Frustrating spins 2 and 5/2 on a bow tie

Site 1 has spin s = 5/2; sites 2, 3, 4, 5 have spin s = 2. H = Σ J Sᵢ·Sⱼ over 6 bonds:
J = 3 on 1–3, 1–4, 1–5
J = 1 on 2–3
J = x on 1–2, 4–5
As x rises from 0, bound the first point x* at which the ground state's total spin changes.

Bounds are rounded outwards (lower ones down, upper ones up), and the intercepts and slopes of the states' lines are rounded up. Percentages come from the printed bounds.

Write H = A + xB. For x ≤ 0, Lieb–Mattis applies to the sublattices {1,2} and {3,4,5}, of spins 5/2 + 2 = 9/2 and 3×2 = 6, so S = 3/2. Let E be the lowest energy with S = 3/2, and F that of the other 10 sectors. Certified diagonalization (<0.1 s) gives, at x = 0:
S | multiplets | energy ≥ | slope ⟨B⟩ ≤
1/2 | 33 | −49.929 | 4.968
3/2 | 60 | −57.341 | 8.960
5/2 | 75 | −56.238 | 7.741
7/2 | 76 | −54.580 | 6.005
9/2 | 67 | −52.232 | 3.712
The 6 sectors left out have energy ≥ −49.006.

Split B into solvable pieces:
  S₁·S₂ ≥ −2×(5/2 + 1) = −7
  S₄·S₅ ≥ −2×(2 + 1) = −6
So B ≥ −7 − 6 = −13. By Weyl, F ≥ −56.238 − 13x while E's state at x = 0 gives E ≤ −57.34 + 8.96x, so x* ≥ 1.102/21.96 ≥ 0.0501.

E and F are concave, so they lie above their chords and below their states' lines ⟨A⟩ + x⟨B⟩. The spin holds while one of E's lines is under F's chords, and has changed once one of F's lines is under E's chords. A coarse scan first finds the spin changed at x = 1, so start there.
x = 1: E ≥ −48.397 with line −57.318 + 8.922x, and F ≥ −49.466 (S = 9/2) with line −51.385 + 1.92x.
  −57.34 + 8.96x minus F's chord is −1.102 at 0 and 1.086 at 1, so x* ≥ 1×1.102/2.188 ≥ 0.50.
  −51.385 + 1.92x minus E's chord is 5.956 at 0 and −1.068 at 1, so x* ≤ 1×5.956/7.024 ≤ 0.85.
x = 0.7: E ≥ −51.077 with line −57.332 + 8.938x, and F ≥ −51.006 (S = 5/2) with line −56.03 + 7.18x.
  [0, 0.7] is safe: at worst, at 0.7, −51.075 < −51.006.
  −57.332 + 8.938x minus F's chord is −0.0694 at 0.7 and 1.072 at 1, so x* ≥ 0.7 + 0.3×0.0694/1.1414 ≥ 0.718.
  −56.03 + 7.18x minus E's chord is 0.073 at 0.7 and −0.453 at 1, so x* ≤ 0.7 + 0.3×0.073/0.526 ≤ 0.742.
x = 0.75: E ≥ −50.6292 with line −57.3307 + 8.9354x, and F ≥ −50.6475 (S = 5/2) with line −55.9969 + 7.1328x.
  −57.3307 + 8.9354x minus F's chord is −0.06992 at 0.7 and 0.01835 at 0.75, so x* ≥ 0.7 + 0.05×0.06992/0.08827 ≥ 0.7396.
  −55.9969 + 7.1328x minus E's chord is 0.07306 at 0.7 and −0.0181 at 0.75, so x* ≤ 0.7 + 0.05×0.07306/0.09116 ≤ 0.7401.

So 0.7396 ≤ x* ≤ 0.7401. The width is 0.068% of the lower end, and Weyl's bound reached 6.8% of that end. To first order in x, S = 5/2 would cross at (−56.238 + 57.341)/(8.96 − 7.741) ≈ 0.905. Classical spins start to cant near 0.632. Further diagonalization finds a ground state with S = 5/2 at x = 0.742; S = 9/2 at x = 1; S = 11/2 at x = 1.5; S = 9/2 at x = 2; S = 7/2 at x = 3; S = 5/2 at x = 5; S = 3/2 at x = 10.